Barta and Temple with polynomials for a Coulomb-plus-quadratic potential in a ball

(a) A particle in the unit ball, with ψ = 0 on the boundary, has H = −∇² + V with V = 12r² − 2/r (ħ²/2m = 1). E₀ is its lowest energy. Enclose E₀.
(b) As in (a), with V = 12r² − 3/r.
(c) As in (a), with V = 12r² − 6/r.

Bounds are rounded outwards (lower ones down, upper ones up), the second level without V is rounded down, and energy variances are rounded up. Gaps and percentages come from the rounded numbers as printed.

(a) The ground state has no node, so work among radial states. Here ∇²ψ = ψ″ + 2ψ′/r, with weight r².

If ψ > 0 inside, Barta's inequality gives E₀ ≥ inf U, where U = Hψ/ψ.

For ψ = (1 − r)(1 − r/2) = 1 − 3r/2 + r²/2, Hψ = 1/r − r + 12r² − 18r³ + 6r⁴, and
  r(2 − r)(U − 55/9) = 2 − 92r/9 + 55r²/9 + 24r³ − 12r⁴ = (r − 1/3)²[r(16 − 12r) + 18] + r²/9 ≥ 0
so E₀ ≥ 55/9 > 6.111.

Without V the second level of this sector is 4π² > 39. As for hydrogen, −(1/5)∇² − 2/r ≥ −1²/(1/5) = −5, which leaves 4/5 of the kinetic energy. As
  V + 2/r = 12r² ≥ 0
H's second level is E₁ ≥ 156/5 − 5 > 26 = ρ. If E₁ ≥ ρ, then (H − E₀)(H − ρ) ≥ 0, so a state of mean energy η < ρ and variance σ² gives Temple's bounds η − σ²/(ρ − η) ≤ E₀ ≤ η.

For ψ = 1 − 3r/2 + r²/2, (H − 8)ψ = 1/r − 8 + 11r + 8r² − 18r³ + 6r⁴. Averaging over the normalized measure, ⟨rⁿ⟩ = 3/(n + 3). Then
  ‖ψ‖² = ⟨1 − 3r + 13r²/4 − 3r³/2 + r⁴/4⟩ = 1 − 9/4 + 39/20 − 3/4 + 3/28 = 2/35
  (ψ, (H − 8)ψ) = ⟨1/r − 19/2 + 47r/2 − 25r²/2 − 49r³/2 + 37r⁴ − 18r⁵ + 3r⁶⟩ = 3/2 − 19/2 + 141/8 − 15/2 − 49/4 + 111/7 − 27/4 + 1 = −1/56
  ‖(H − 8)ψ‖² = ⟨1/r² − 16/r + 86 − 160r − 43r² + 476r³ − 428r⁴ − 156r⁵ + 420r⁶ − 216r⁷ + 36r⁸⟩ = 3 − 24 + 86 − 120 − 129/5 + 238 − 1284/7 − 117/2 + 140 − 324/5 + 108/11 = 223/770
so η = 8 + (−1/56)/(2/35) = 123/16 and σ² = (223/770)/(2/35) − (5/16)² < 4.98. Thus E₀ ≥ 123/16 − 4.98/(26 − 123/16) > 7.415.

So 7.415 ≤ E₀ ≤ 7.688, a gap of 2.6% of the kinetic energy (10.7). Numerically (uncertified) E₀ ≈ 7.6321. On the same scale the lower bounds 6.111 and 7.415 miss it by 14% and 2.0%, and the upper by 0.52%.

(b) For ψ = (1 − r)(1 − r/2) = 1 − 3r/2 + r²/2, Hψ = 3/2 − 3r/2 + 12r² − 18r³ + 6r⁴, and
  (2 − r)(U − 3/2) = 3r/2 + 24r² − 12r³ = r²(24 − 12r) + 3r/2 ≥ 0
so E₀ ≥ 3/2 = 1.5.

For ψ = (1 − r)(1 − r + r²/3) = 1 − 2r + 4r²/3 − r³/3, Hψ = 1/r − 2 + 13r² − 24r³ + 16r⁴ − 4r⁵, and
  r(3 − 3r + r²)(U − 18/5) = 3 − 69r/5 + 39r²/5 + 162r³/5 − 36r⁴ + 12r⁵ = (r − 2/5)²[12r(r − 11/10)² + (5531/500 − 129r/25)] + (169/20)(r − 124/325)² ≥ 0
so E₀ ≥ 18/5 = 3.6.

As for hydrogen, −(1/4)∇² − 3/r ≥ −(3/2)²/(1/4) = −9, which leaves 3/4 of the kinetic energy. As
  V + 3/r = 12r² ≥ 0
H's second level is E₁ ≥ 117/4 − 9 > 20 = ρ.

For ψ = 1 − 5r/3 + 2r²/3, (H − 5)ψ = 1/(3r) − 4 + 19r/3 + 26r²/3 − 20r³ + 8r⁴. Averaging over the normalized measure, ⟨rⁿ⟩ = 3/(n + 3). Then
  ‖ψ‖² = ⟨1 − 10r/3 + 37r²/9 − 20r³/9 + 4r⁴/9⟩ = 1 − 5/2 + 37/15 − 10/9 + 4/21 = 29/630
  (ψ, (H − 5)ψ) = ⟨1/(3r) − 41/9 + 119r/9 − 41r²/9 − 272r³/9 + 424r⁴/9 − 80r⁵/3 + 16r⁶/3⟩ = 1/2 − 41/9 + 119/12 − 41/15 − 136/9 + 424/21 − 10 + 16/9 = −19/1260
  ‖(H − 5)ψ‖² = ⟨1/(9r²) − 8/(3r) + 182/9 − 404r/9 − 383r²/9 + 2476r³/9 − 2180r⁴/9 − 736r⁵/3 + 1616r⁶/3 − 320r⁷ + 64r⁸⟩ = 1/3 − 4 + 182/9 − 101/3 − 383/15 + 1238/9 − 2180/21 − 92 + 1616/9 − 96 + 192/11 = 43/385
so η = 5 + (−19/1260)/(29/630) = 271/58 and σ² = (43/385)/(29/630) − (19/58)² < 2.32. Thus E₀ ≥ 271/58 − 2.32/(20 − 271/58) > 4.521.

So 4.521 ≤ E₀ ≤ 4.673, a gap of 1.3% of the kinetic energy (11.3). Numerically (uncertified) E₀ ≈ 4.6555. On the same scale the lower bounds 1.500, 3.600 and 4.521 miss it by 28%, 9.3% and 1.2%, and the upper by 0.15%.

(c) For ψ = (1 − r)(1 − 2r + 3r²/2) = 1 − 3r + 7r²/2 − 3r³/2, Hψ = −3 − 3r + 21r² − 36r³ + 42r⁴ − 18r⁵, and
  (1 − r)(2 − 4r + 3r²)(U + 55/6) = 37/3 − 61r + 637r²/6 − 199r³/2 + 84r⁴ − 36r⁵ = (r − 1/2)²[(1 − r)[36(r − 1/6)² + 59/2] + 2087/144] + (961/144)(r − 25/62)² ≥ 0
so E₀ ≥ −55/6 > −9.167.

As for hydrogen, −(1/2)∇² − 6/r ≥ −3²/(1/2) = −18, which leaves 1/2 of the kinetic energy. As
  V + 6/r = 12r² ≥ 0
H's second level is E₁ ≥ 39/2 − 18 > 1 = ρ.

For ψ = 1 − 8r/3 + 5r²/2 − 5r³/6, (H + 6)ψ = −2/(3r) + 7 − 21r + 32r² − 37r³ + 30r⁴ − 10r⁵. Averaging over the normalized measure, ⟨rⁿ⟩ = 3/(n + 3). Then
  ‖ψ‖² = ⟨1 − 16r/3 + 109r²/9 − 15r³ + 385r⁴/36 − 25r⁵/6 + 25r⁶/36⟩ = 1 − 4 + 109/15 − 15/2 + 55/12 − 25/16 + 25/108 = 41/2160
  (ψ, (H + 6)ψ) = ⟨−2/(3r) + 79/9 − 124r/3 + 1909r²/18 − 542r³/3 + 1357r⁴/6 − 1255r⁵/6 + 265r⁶/2 − 50r⁷ + 25r⁸/3⟩ = −1 + 79/9 − 31 + 1909/30 − 271/3 + 1357/14 − 1255/16 + 265/6 − 15 + 25/11 = 457/55440
  ‖(H + 6)ψ‖² = ⟨4/(9r²) − 28/(3r) + 77 − 1010r/3 + 2815r²/3 − 1902r³ + 9034r⁴/3 − 3768r⁵ + 3709r⁶ − 2860r⁷ + 1640r⁸ − 600r⁹ + 100r¹⁰⟩ = 4/3 − 14 + 77 − 505/2 + 563 − 951 + 9034/7 − 1413 + 3709/3 − 858 + 4920/11 − 150 + 300/13 = 527/6006
so η = −6 + (457/55440)/(41/2160) = −17571/3157 and σ² = (527/6006)/(41/2160) − (1371/3157)² < 4.44. Thus E₀ ≥ −17571/3157 − 4.44/(1 + 17571/3157) > −6.242.

So −6.242 ≤ E₀ ≤ −5.565, a gap of 4.4% of the kinetic energy (15.3). Numerically (uncertified) E₀ ≈ −5.5843. On the same scale the lower bounds −9.167 and −6.242 miss it by 23% and 4.3%, and the upper by 0.13%.